Rotating before bounding: ten Majorana fermions with nine couplings

The γᵢ are Hermitian, with γᵢγⱼ + γⱼγᵢ = 2δᵢⱼ, and act on 32 states, of both fermion parities. A string is a Hermitian product such as iγ₁γ₂, and squares to 1. Enclose the lowest eigenvalue E₀ of
  (a) H = iγ₁γ₇ + iγ₁γ₉ + iγ₂γ₅ − iγ₄γ₉ − iγ₈γ₁₀ + γ₁γ₂γ₆γ₉ − γ₂γ₄γ₅γ₁₀ + γ₂γ₆γ₇γ₈ + γ₃γ₆γ₈γ₁₀
  (b) H = iγ₁γ₇ − 3iγ₁γ₉ + 4iγ₂γ₅ − 4iγ₄γ₉ − 3iγ₈γ₁₀ + 3γ₁γ₂γ₆γ₉ + 3γ₂γ₄γ₅γ₁₀ + 4γ₂γ₆γ₇γ₈ − 3γ₃γ₆γ₈γ₁₀

Bounds, including intermediate ones, are rounded outwards (lower ones down, upper ones up). Percentages come from the rounded numbers as printed.

(a) A sum Σ aP of mutually anticommuting strings squares to Σ a², so it is at least −√(Σ a²). Splitting the terms into such groups,
  γ₂γ₆γ₇γ₈ − γ₂γ₄γ₅γ₁₀ − iγ₈γ₁₀ ≥ −√(1 + 1 + 1) = −√3
  iγ₁γ₉ − iγ₄γ₉ ≥ −√(1 + 1) = −√2
  γ₁γ₂γ₆γ₉ + γ₃γ₆γ₈γ₁₀ ≥ −√(1 + 1) = −√2
  iγ₂γ₅ + iγ₁γ₇ ≥ −2 (term by term)
and E₀ ≥ −2 − 2√2 − √3 ≥ −6.5605.

A unitary U = exp(iθG/2) keeps the spectrum but changes this bound, so G and θ can be chosen to improve it. A string P that anticommutes with G becomes U†PU = cP + i·sPG, where c = cos θ and s = sin θ. G = iγ₂γ₃γ₄γ₅γ₆γ₈ with c = 0.6, s = −0.8 sends
  −iγ₄γ₉ → −(3i/5)γ₄γ₉ − (4i/5)γ₂γ₃γ₅γ₆γ₈γ₉, −iγ₈γ₁₀ → −(3i/5)γ₈γ₁₀ + (4i/5)γ₂γ₃γ₄γ₅γ₆γ₁₀, −γ₂γ₄γ₅γ₁₀ → −0.6γ₂γ₄γ₅γ₁₀ + 0.8γ₃γ₆γ₈γ₁₀, γ₂γ₆γ₇γ₈ → 0.6γ₂γ₆γ₇γ₈ + 0.8γ₃γ₄γ₅γ₇, γ₃γ₆γ₈γ₁₀ → 0.6γ₃γ₆γ₈γ₁₀ + 0.8γ₂γ₄γ₅γ₁₀
and gives H′ = iγ₁γ₇ + iγ₁γ₉ + iγ₂γ₅ − (3i/5)γ₄γ₉ − (4i/5)γ₂γ₃γ₅γ₆γ₈γ₉ − (3i/5)γ₈γ₁₀ + (4i/5)γ₂γ₃γ₄γ₅γ₆γ₁₀ + γ₁γ₂γ₆γ₉ + 0.2γ₂γ₄γ₅γ₁₀ + 1.4γ₃γ₆γ₈γ₁₀ + 0.6γ₂γ₆γ₇γ₈ + 0.8γ₃γ₄γ₅γ₇.

Grouping again,
  iγ₂γ₅ + 0.8γ₃γ₄γ₅γ₇ + 0.6γ₂γ₆γ₇γ₈ ≥ −1.415
  iγ₁γ₇ + iγ₁γ₉ ≥ −1.415
  −(3i/5)γ₄γ₉ + 0.2γ₂γ₄γ₅γ₁₀ ≥ −0.633
  γ₁γ₂γ₆γ₉ − (4i/5)γ₂γ₃γ₅γ₆γ₈γ₉ + 1.4γ₃γ₆γ₈γ₁₀ ≥ −1.898
  (4i/5)γ₂γ₃γ₄γ₅γ₆γ₁₀ − (3i/5)γ₈γ₁₀ ≥ −1
so E₀ ≥ −6.361.

For an upper bound, use the original H and start from the state with iγ₂γ₅ = iγ₁γ₇ = −1, iγ₃γ₆ = iγ₄γ₉ = iγ₈γ₁₀ = 1. Apply U in turn for
  G = iγ₁γ₄, c₁ = 15/17, s₁ = 8/17
  G = γ₂γ₄γ₅γ₈, c₂ = 24/25, s₂ = −7/25
  G = γ₂γ₆γ₇γ₁₀, c₃ = 24/25, s₃ = −7/25
  G = iγ₁γ₂γ₃γ₈γ₉γ₁₀, c₄ = 40/41, s₄ = −9/41
Only products of the fixed strings have nonzero means in the starting state, so ⟨iγ₁γ₇⟩ = −c₁c₃c₄ − c₁s₂s₃s₄ = −70677/87125, ⟨iγ₁γ₉⟩ = −s₁ = −8/17, ⟨iγ₂γ₅⟩ = −c₃c₄ − s₂s₃s₄ = −23559/25625, ⟨iγ₄γ₉⟩ = c₁c₂c₄ = 576/697, ⟨iγ₈γ₁₀⟩ = c₂c₃ = 576/625, ⟨γ₁γ₂γ₆γ₉⟩ = c₂s₄ = −216/1025, ⟨γ₂γ₄γ₅γ₁₀⟩ = −s₂ = 7/25, ⟨γ₂γ₆γ₇γ₈⟩ = c₂s₃ = −168/625, ⟨γ₃γ₆γ₈γ₁₀⟩ = −c₂c₄ = −192/205. This gives ⟨H⟩ = −70677/87125 − 8/17 − 23559/25625 − 576/697 − 576/625 − 216/1025 − 7/25 − 168/625 − 192/205 ≤ −5.6452.

Hence −6.361 ≤ E₀ ≤ −5.6452, a gap of 13% of the trial energy's depth below the spectrum's mean (at 0). Numerically (uncertified) E₀ ≈ −5.6630, so the lower bound has 98% of the slack.

(b) Grouping the terms,
  4iγ₂γ₅ + 3γ₁γ₂γ₆γ₉ ≥ −√(16 + 9) = −5
  4γ₂γ₆γ₇γ₈ + 3γ₂γ₄γ₅γ₁₀ − 3iγ₈γ₁₀ ≥ −√(16 + 9 + 9) = −√34
  −3iγ₁γ₉ − 4iγ₄γ₉ ≥ −√(9 + 16) = −5
  iγ₁γ₇ − 3γ₃γ₆γ₈γ₁₀ ≥ −4 (term by term)
and E₀ ≥ −14 − √34 ≥ −19.8310.

G = γ₂γ₆γ₇γ₁₀ with c = 0.6, s = −0.8 sends
  iγ₁γ₇ → (3i/5)γ₁γ₇ + 0.8γ₁γ₂γ₆γ₁₀, 4iγ₂γ₅ → (12i/5)γ₂γ₅ − 3.2γ₅γ₆γ₇γ₁₀, −3iγ₈γ₁₀ → −(9i/5)γ₈γ₁₀ − 2.4γ₂γ₆γ₇γ₈, 4γ₂γ₆γ₇γ₈ → 2.4γ₂γ₆γ₇γ₈ − (16i/5)γ₈γ₁₀
and gives H′ = (3i/5)γ₁γ₇ + 0.8γ₁γ₂γ₆γ₁₀ − 3iγ₁γ₉ + (12i/5)γ₂γ₅ − 3.2γ₅γ₆γ₇γ₁₀ − 4iγ₄γ₉ − 5iγ₈γ₁₀ + 3γ₁γ₂γ₆γ₉ + 3γ₂γ₄γ₅γ₁₀ − 3γ₃γ₆γ₈γ₁₀.

Grouping again,
  (12i/5)γ₂γ₅ + 0.8γ₁γ₂γ₆γ₁₀ ≥ −2.53
  (3i/5)γ₁γ₇ ≥ −0.6
  −3iγ₁γ₉ − 4iγ₄γ₉ ≥ −5
  3γ₁γ₂γ₆γ₉ + 3γ₂γ₄γ₅γ₁₀ − 3γ₃γ₆γ₈γ₁₀ ≥ −5.197
  −3.2γ₅γ₆γ₇γ₁₀ − 5iγ₈γ₁₀ ≥ −5.937
so E₀ ≥ −19.264.

For an upper bound, use the original H and start from the state with iγ₂γ₅ = iγ₃γ₆ = iγ₁γ₇ = −1, iγ₄γ₉ = iγ₈γ₁₀ = 1. Apply U in turn for
  G = γ₁γ₂γ₆γ₈, c₁ = 15/17, s₁ = −8/17
  G = iγ₁γ₄, c₂ = 15/17, s₂ = −8/17
  G = γ₂γ₄γ₅γ₈, c₃ = 12/13, s₃ = 5/13
Then ⟨iγ₁γ₇⟩ = −c₁c₂ = −225/289, ⟨iγ₁γ₉⟩ = −s₂ = 8/17, ⟨iγ₂γ₅⟩ = −c₁ = −15/17, ⟨iγ₄γ₉⟩ = c₂c₃ = 180/221, ⟨iγ₈γ₁₀⟩ = c₁c₃ = 180/221, ⟨γ₁γ₂γ₆γ₉⟩ = s₁s₃ = −40/221, ⟨γ₂γ₄γ₅γ₁₀⟩ = −c₁s₃ = −75/221, ⟨γ₂γ₆γ₇γ₈⟩ = s₁ = −8/17, ⟨γ₃γ₆γ₈γ₁₀⟩ = c₃ = 12/13. This gives ⟨H⟩ = −225/289 − 3·(8/17) + 4·(−15/17) − 4·(180/221) − 3·(180/221) + 3·(−40/221) + 3·(−75/221) + 4·(−8/17) − 3·(12/13) ≤ −17.6337.

Hence −19.264 ≤ E₀ ≤ −17.6337, a gap of 9.2% of the trial energy's depth below the spectrum's mean (at 0). Numerically E₀ ≈ −17.8608, so the lower bound has 86% of the slack.